He⁺ in a hard sphere with a rhombic field and a square-planar field

In atomic units and without spin, H = ½p² − 2/r + 0.1(x² − y²) + 0.03(x⁴ − 6x²y² + y⁴) in the continuum ball r < 3, with ψ = 0 at its wall. Enclose E, the lowest level with L_z ≡ 0 mod 2, even parity in y and odd parity in z. Levels are counted within that sector.

Bounds are rounded outwards (lower ones and floors down, upper ones up). Gaps come from the printed numbers.

Split off U = 0.1(x² − y²) + 0.03(x⁴ − 6x²y² + y⁴), which is at least −0.9 − 2.43 = −3.33 in the ball. The rest separates, and local energies bound its first levels:
level | orbital (m) | at least | with U = −3.33
1 | 2p (0) | −0.223 | −3.553
2 | 4f (0) | 1.686 | −1.644
3 | 4f (2) | 1.686 | −1.644
4 | 3p (0) | 1.686 | −1.644
5 | 6h (0) | 3.931 | 0.601
6 | 6h (2) | 3.931 | 0.601
7 | 6h (4) | 3.931 | 0.601
8 | 5f (0) | 4.773 | 1.443
9 | 5f (2) | 4.773 | 1.443
10 | 4p (0) | 4.773 | 1.443
11 | 8k (0) | 6.667 | 3.337

Try f = r(3 − r)Y(1, 0), where Y(ℓ, m) are normalized spherical harmonics with Condon–Shortley signs, taken real and going as cos mφ.
  (x² − y²)Y(1, 0) = r²[(2√35/35)Y(3, 2)], and ⟨r²⟩ = 15/4.
  (x⁴ − 6x²y² + y⁴)Y(1, 0) = r⁴[(8√1155/1155)Y(5, 4)], and ⟨r⁴⟩ = 189/11.
With ⟨½p²⟩ = 7/6 and ⟨1/r⟩ = 7/12, E ≤ 7/6 − 7/6 ≤ 0.000, and the variance is 0.7362. Temple's bound E ≥ ⟨H⟩ − variance/(ρ − ⟨H⟩) needs a floor ρ under level 2 but above ⟨H⟩, and −1.644 is too low.

To raise it, replace U by sU − 3.33(1 − s), so that every level rises with s. A floor ρ for one level then stays valid at larger s. There, each negative root of (H − ρ)v = μ(H − ρ)²v in a basis gives a floor ρ + 1/μ for one of the levels below (Lehmann). With 168 polynomials, and each s chosen beforehand from their Ritz values:
s | floor used | new floors, from level 1 | seconds, given the matrices
0.5 | 3.337 for level 11 | −1.890, −0.041, 0.020, 0.139, 2.170, 2.258, 2.426, 3.055, 3.108, 3.229 | 0.02
0.65 | 3.055 for level 8 | −1.391, 0.438, 0.519, 0.670, 2.638, 2.754, 2.967 | 0.01
0.7 | 2.967 for level 7 | −1.225, 0.598, 0.685, 0.846, 2.793, 2.919 | 0.01
1 | 2.793 for level 5 | −0.230, 1.555, 1.682, 1.899 | 0.009
With ρ = 1.555 as the floor for level 2, the single function f gives E ≥ 0.0000 − 0.7362/1.555 ≥ −0.48. Four orthogonal functions, each normalized, do better:
function | row of H | row of H² | coefficient
r(3 − r)Y(1, 0) | 0, 0.6885, 0.1401, 0.1586 | 0.7362, 2.7221, 0.4452, 0.9960 | 100
r(3 − r)(r − 15/8)Y(1, 0) | 0.6885, 2.1333, 0.1085, 0.1843 | 2.7221, 12.5690, 0.8686, 2.0652 | −19
r³(3 − r)Y(3, 2) | 0.1401, 0.1085, 2.3525, 0.1887 | 0.4452, 0.8686, 11.1655, 1.7850 | −1
r⁵(3 − r)Y(5, 4) | 0.1586, 0.1843, 0.1887, 5.0000 | 0.9960, 2.0652, 1.7850, 47.2693 | −1
That mixture has ⟨H⟩ ≈ −1887.0624/10363 ≈ −0.1821, ⟨H²⟩ ≈ 1440.6782/10363 ≈ 0.1390 and variance 0.106, so −0.244 ≤ E ≤ −0.182.

Lehmann's lower bound is Temple's for the best mixture. Here it and Ritz's upper bound use polynomials in r, x, y and z that vanish at the wall, and Δ ≈ 1.79 is the distance to level 2.
degree | functions | Lehmann from 1.555 | Ritz | gap/Δ | seconds, given the matrices
2 | 1 | −0.48 | 0.01 | 0.27 | 0.004
3 | 2 | −0.247 | −0.202 | 0.025 | 0.004
4 | 5 | −0.237 | −0.225 | 0.0067 | 0.004
5 | 8 | −0.2313 | −0.2274 | 0.0022 | 0.004
6 | 14 | −0.2307 | −0.2292 | 8.4e-4 | 0.004
8 | 30 | −0.229750 | −0.229709 | 2.3e-5 | 0.004
10 | 55 | −0.229732 | −0.229721 | 6.1e-6 | 0.006
12 | 91 | −0.22972275 | −0.22972239 | 2.0e-7 | 0.008
The first floor, −1.644, is below E itself.

The best function has ⟨x² − y²⟩ ≈ −0.101 (f has 0) and ⟨x⁴ − 6x²y² + y⁴⟩ ≈ −0.149 (f has 0), and its largest weights are 0.9969 on Y(1, 0), 0.0025 on Y(3, 2), 5.3e-4 on Y(5, 4), 4.3e-5 on Y(3, 0) and 4.2e-6 on Y(7, 6) (uncertified).

Scaling the applied fields:
factor | steps in s | level 2's floor before | after | lower | upper
0.1 | 1 | 1.353 | 1.674 | −0.22231 | −0.22230
0.3 | 1 | 0.687 | 1.649 | −0.22294 | −0.22293
0.7 | 2 | −0.645 | 1.597 | −0.22597 | −0.22596
1 | 4 | −1.644 | 1.555 | −0.22973 | −0.22972
1.3 | 4 | −2.643 | 1.303 | −0.23473 | −0.23472